Certified correlations of the spin-(1, 2) Heisenberg chain

Each cell n ∈ ℤ has spins aₙ and bₙ of lengths 1 and 2 (ħ = 1), and

H = Σₙ [aₙ·bₙ + bₙ·aₙ₊₁].

Bound the mean of O = bₙ·bₙ₊₁, averaged over n, in every ground state, and then other correlations.

Bounds are rounded outwards (lower ones down, upper ones up). Widths come from the printed bounds.

The spectrum of O runs from −6 to 4. A matrix-product state of bond dimension χ = 48 has energy at most U = −4.8938 per cell. A ground state of H is a trial state for H + tΣₙO, so if that operator's energy is at least L(t), then t⟨O⟩ ≥ L(t) − U.

For t = 0.25, that operator is the sum of the translates of

K = a₂·b₂ + b₁·a₂ + 0.25 b₁·b₂.

For total spin 2, with b₁ + a₂ of length 1, 2 or 3, the matrix is [[−23/8, 9√35/40, 0], [9√35/40, −17/8, 3√10/10], [0, 3√10/10, −1]]. The lowest sectors of K begin at −3.75 for total spin 1, −4 for 2 and −4 for 3. So ⟨O⟩ ≥ (−4 + 4.8938)/0.25 ≥ 3.575.

Averaged over translations, any state's density matrix on the consecutive sites a₁, b₁, a₂, b₂, a₃, b₃ (written a₁…b₃) has equal marginals on its first and last four spins. Minimizing the energy over all such matrices, at round values of t picked with hindsight from the optimization below, gives:

t | L(t) | ⟨O⟩
−1 | −8.795 | ≤ 3.902
−0.5 | −6.836 | ≤ 3.885
−0.2 | −5.6759 | ≤ 3.911
0.1 | −4.5427 | ≥ 3.511
0.2 | −4.1759 | ≥ 3.589
0.5 | −4.225 | ≥ 1.337

With t optimized for each side, and shown rounded, the interval closes as follows. Each row rests on separate certificates, which are not printed. At infinite t, H drops out, which leaves a bound on O alone, such as an end of its spectrum. Widths are fractions of the operator's spectral range.

best cluster tried of each length, by L(0) | L(0) | best t (lower, upper) | ⟨O⟩ | width | time
b₁a₂b₂ | −5.00001 | 0.25, −∞ | 3.575 to 4 | 4.3% | 0.07 s
a₁…b₂ | −5.00001 | 0.25, −∞ | 3.575 to 4 | 4.3% | 0.1 s
b₁…b₃ | −4.945 | 0.2554, −1.14 | 3.586 to 3.941 | 3.6% | 0.3 s
a₁…b₃ | −4.916 | 0.233, −0.44 | 3.592 to 3.883 | 2.9% | 1 s

Without any U, a₁…b₃ allows −5.001 to 4; with U = −3.99999 (χ = 1), 0.254 to 4; with U = −4.814 (χ = 2), 3.279 to 3.970; with U = −4.8875 (χ = 4), 3.566 to 3.896.

The same method bounds other means. The last two columns, from the density matrix that gives L(0) and from the trial state, are uncertified.

operator | spectral range | proved on a₁…b₃ | width | at L(0) | trial state
aₙ·bₙ | 5 | −2.596 to −2.298 | 6.0% | −2.458 | −2.447
(aₙ·bₙ)² | 8 | 6.598 to 7.525 | 12% | 7.081 | 7.044
aₙ·aₙ₊₁ | 3 | 0.802 to 0.942 | 4.7% | 0.882 | 0.838
bₙ·bₙ₊₁ | 10 | 3.592 to 3.883 | 2.9% | 3.760 | 3.667
aₙ·bₙ₊₁ | 5 | −1.931 to −1.453 | 9.6% | −1.726 | −1.555
aₙ·aₙ₊₂ | 3 | 0.507 to 0.942 | 15% | 0.882 | 0.647
bₙ·bₙ₊₂ | 10 | 3.108 to 3.883 | 7.8% | 3.760 | 3.254

These averages over n have consequences. The spins aₙ and bₙ are entangled for at least some n, as −2.298 < −2, the limit for separable states.